Envelope bounds from Coulomb and oscillator tangents

(a) A particle in three dimensions has H = −∇² + V with V = 8 ln r − 8/(r + 1) − 4/√(r² + 1) (ħ²/2m = 1). E(n, ℓ) is the level with n radial nodes and angular momentum ℓ. Enclose E(0, 0), E(0, 8) and E(1, 2).
(b) As in (a), with V = 8 ln r − 8/(r + 2) − 4/√(r² + 4).
(c) As in (a), with V = 8 ln r − 8/(r + 4) − 4/√(r² + 16).

Bounds are rounded outwards (lower ones down, upper ones up). Percentage gaps come from the rounded numbers as printed.

(a) Here V′ = 8/r + 8/(r + 1)² + 4r/(r² + 1)^(3/2), and
  (r²V′)′ = 8 + 12r²/(r² + 1)^(5/2) + 16r/(r + 1)³ ≥ 0
  (V′/r)′ = −16/r³ − 12r/(r² + 1)^(5/2) − 8(3r + 1)/(r²(r + 1)³) ≤ 0
So V is convex in −1/r and concave in r². It lies above each tangent A − Z/r, with levels A − Z²/(2n + 2ℓ + 2)², and below each tangent B + ω²r², with levels B + ω(4n + 2ℓ + 3).

E(0, 0). The best Coulomb contact solves r³V′ = 2, near r = 0.441. At r = 2/5, Z = r²V′ = 944/245 + 32√29/841 and A = V + rV′ = 192/49 − 500√29/841 + 8 ln(2/5), so E ≥ 192/49 − 500√29/841 + 8 ln(2/5) − (472/245 + 16√29/841)² > −10.74. For the oscillator r³V′ = 9/2 near 0.643. At r = 2/3, ω² = V′/(2r) = 279/25 + 54√13/169 and B = V − rV′/2 = −244/25 − 180√13/169 + 8 ln(2/3), so E ≤ −244/25 − 180√13/169 + 8 ln(2/3) + 3√(279/25 + 54√13/169) < −6.31.

E(0, 8). The best Coulomb contact solves r³V′ = 162, near r = 3.99. At r = 4, Z = r²V′ = 928/25 + 256√17/289 and A = V + rV′ = 192/25 − 4√17/289 + 8 ln 4, so E ≥ 192/25 − 4√17/289 + 8 ln 4 − (464/225 + 128√17/2601)² > 13.58. For the oscillator r³V′ = 361/2 near 4.23. At r = 4, ω² = V′/(2r) = 29/100 + 2√17/289 and B = V − rV′/2 = −156/25 − 100√17/289 + 8 ln 4, so E ≤ −156/25 − 100√17/289 + 8 ln 4 + 19√(29/100 + 2√17/289) < 14.15.

E(1, 2). The best Coulomb contact solves r³V′ = 32, near r = 1.68. At r = 5/3, Z = r²V′ = 395/24 + 125√34/289 and A = V + rV′ = 55/8 − 27√34/289 + 8 ln(5/3), so E ≥ 55/8 − 27√34/289 + 8 ln(5/3) − (395/192 + 125√34/2312)² > 4.78. For the oscillator r³V′ = 121/2 near 2.34. At r = 5/2, ω² = V′/(2r) = 944/1225 + 16√29/841 and B = V − rV′/2 = −348/49 − 332√29/841 + 8 ln(5/2), so E ≤ −348/49 − 332√29/841 + 8 ln(5/2) + 11√(944/1225 + 16√29/841) < 8.39.

The bounds, and their gap as a share of the state's kinetic energy, are
level | lower | upper | numerical (uncertified) | kinetic energy (uncertified) | gap
E(0, 0) | −10.74 | −6.31 | −8.347 | 5.28 | 84%
E(0, 8) | 13.58 | 14.15 | 13.786 | 5.08 | 11%
E(1, 2) | 4.78 | 8.39 | 6.460 | 5.48 | 66%

(b) Here V′ = 8/r + 8/(r + 2)² + 4r/(r² + 4)^(3/2), and
  (r²V′)′ = 8 + 48r²/(r² + 4)^(5/2) + 32r/(r + 2)³ ≥ 0
  (V′/r)′ = −16/r³ − 12r/(r² + 4)^(5/2) − 8(3r + 2)/(r²(r + 2)³) ≤ 0
So V is convex in −1/r and concave in r².

E(0, 0). The best Coulomb contact solves r³V′ = 2, near r = 0.479. At r = 1/2, Z = r²V′ = 108/25 + 4√17/289 and A = V + rV′ = 136/25 − 128√17/289 − 8 ln 2, so E ≥ 136/25 − 128√17/289 − 8 ln 2 − (54/25 + 2√17/289)² > −6.73. For the oscillator r³V′ = 9/2 near 0.708. At r = 2/3, ω² = V′/(2r) = 315/32 + 27√10/400 and B = V − rV′/2 = −59/8 − 63√10/100 + 8 ln(2/3), so E ≤ −59/8 − 63√10/100 + 8 ln(2/3) + 3√(315/32 + 27√10/400) < −3.09.

E(0, 8). The best Coulomb contact solves r³V′ = 162, near r = 4.11. At r = 4, Z = r²V′ = 320/9 + 32√5/25 and A = V + rV′ = 68/9 − 2√5/25 + 8 ln 4, so E ≥ 68/9 − 2√5/25 + 8 ln 4 − (160/81 + 16√5/225)² > 13.91. For the oscillator r³V′ = 361/2 near 4.35. At r = 9/2, ω² = V′/(2r) = 2992/13689 + 16√97/9409 and B = V − rV′/2 = −956/169 − 1100√97/9409 + 8 ln(9/2), so E ≤ −956/169 − 1100√97/9409 + 8 ln(9/2) + 19√(2992/13689 + 16√97/9409) < 14.45.

E(1, 2). The best Coulomb contact solves r³V′ = 32, near r = 1.82. At r = 5/3, Z = r²V′ = 5440/363 + 500√61/3721 and A = V + rV′ = 824/121 − 432√61/3721 + 8 ln(5/3), so E ≥ 824/121 − 432√61/3721 + 8 ln(5/3) − (680/363 + 125√61/7442)² > 5.97. For the oscillator r³V′ = 121/2 near 2.49. At r = 5/2, ω² = V′/(2r) = 1456/2025 + 16√41/1681 and B = V − rV′/2 = −508/81 − 428√41/1681 + 8 ln(5/2), so E ≤ −508/81 − 428√41/1681 + 8 ln(5/2) + 11√(1456/2025 + 16√41/1681) < 9.15.

The bounds, and their gap as a share of the state's kinetic energy, are
level | lower | upper | numerical (uncertified) | kinetic energy (uncertified) | gap
E(0, 0) | −6.73 | −3.09 | −4.876 | 4.44 | 82%
E(0, 8) | 13.91 | 14.45 | 14.126 | 4.78 | 11%
E(1, 2) | 5.97 | 9.15 | 7.595 | 4.80 | 66%

(c) Here V′ = 8/r + 8/(r + 4)² + 4r/(r² + 16)^(3/2), and
  (r²V′)′ = 8 + 192r²/(r² + 16)^(5/2) + 64r/(r + 4)³ ≥ 0
  (V′/r)′ = −16/r³ − 12r/(r² + 16)^(5/2) − 8(3r + 4)/(r²(r + 4)³) ≤ 0
So V is convex in −1/r and concave in r².

E(0, 0). The best Coulomb contact solves r³V′ = 2, near r = 0.494. At r = 1/2, Z = r²V′ = 332/81 + 4√65/4225 and A = V + rV′ = 520/81 − 512√65/4225 − 8 ln 2, so E ≥ 520/81 − 512√65/4225 − 8 ln 2 − (166/81 + 2√65/4225)² > −4.32. For the oscillator r³V′ = 9/2 near 0.737. At r = 2/3, ω² = V′/(2r) = 909/98 + 27√37/5476 and B = V − rV′/2 = −286/49 − 225√37/1369 + 8 ln(2/3), so E ≤ −286/49 − 225√37/1369 + 8 ln(2/3) + 3√(909/98 + 27√37/5476) < −0.92.

E(0, 8). The best Coulomb contact solves r³V′ = 162, near r = 4.28. At r = 13/3, Z = r²V′ = 69056/1875 + 8788√313/97969 and A = V + rV′ = 4712/625 − 1728√313/97969 + 8 ln(13/3), so E ≥ 4712/625 − 1728√313/97969 + 8 ln(13/3) − (34528/16875 + 4394√313/881721)² > 14.40. For the oscillator r³V′ = 361/2 near 4.51. At r = 9/2, ω² = V′/(2r) = 4912/23409 + 16√145/21025 and B = V − rV′/2 = −1500/289 − 1484√145/21025 + 8 ln(9/2), so E ≤ −1500/289 − 1484√145/21025 + 8 ln(9/2) + 19√(4912/23409 + 16√145/21025) < 14.89.

E(1, 2). The best Coulomb contact solves r³V′ = 32, near r = 1.93. At r = 2, Z = r²V′ = 152/9 + 4√5/25 and A = V + rV′ = 64/9 − 8√5/25 + 8 ln 2, so E ≥ 64/9 − 8√5/25 + 8 ln 2 − (19/9 + √5/50)² > 7.29. For the oscillator r³V′ = 121/2 near 2.63. At r = 3, ω² = V′/(2r) = 26882/55125 and B = V − rV′/2 = 8 ln 3 − 38782/6125, so E ≤ 8 ln 3 − 38782/6125 + 11√(26882/55125) < 10.14.

The bounds, and their gap as a share of the state's kinetic energy, are
level | lower | upper | numerical (uncertified) | kinetic energy (uncertified) | gap
E(0, 0) | −4.32 | −0.92 | −2.660 | 4.13 | 82%
E(0, 8) | 14.40 | 14.89 | 14.610 | 4.43 | 11%
E(1, 2) | 7.29 | 10.14 | 8.685 | 4.33 | 66%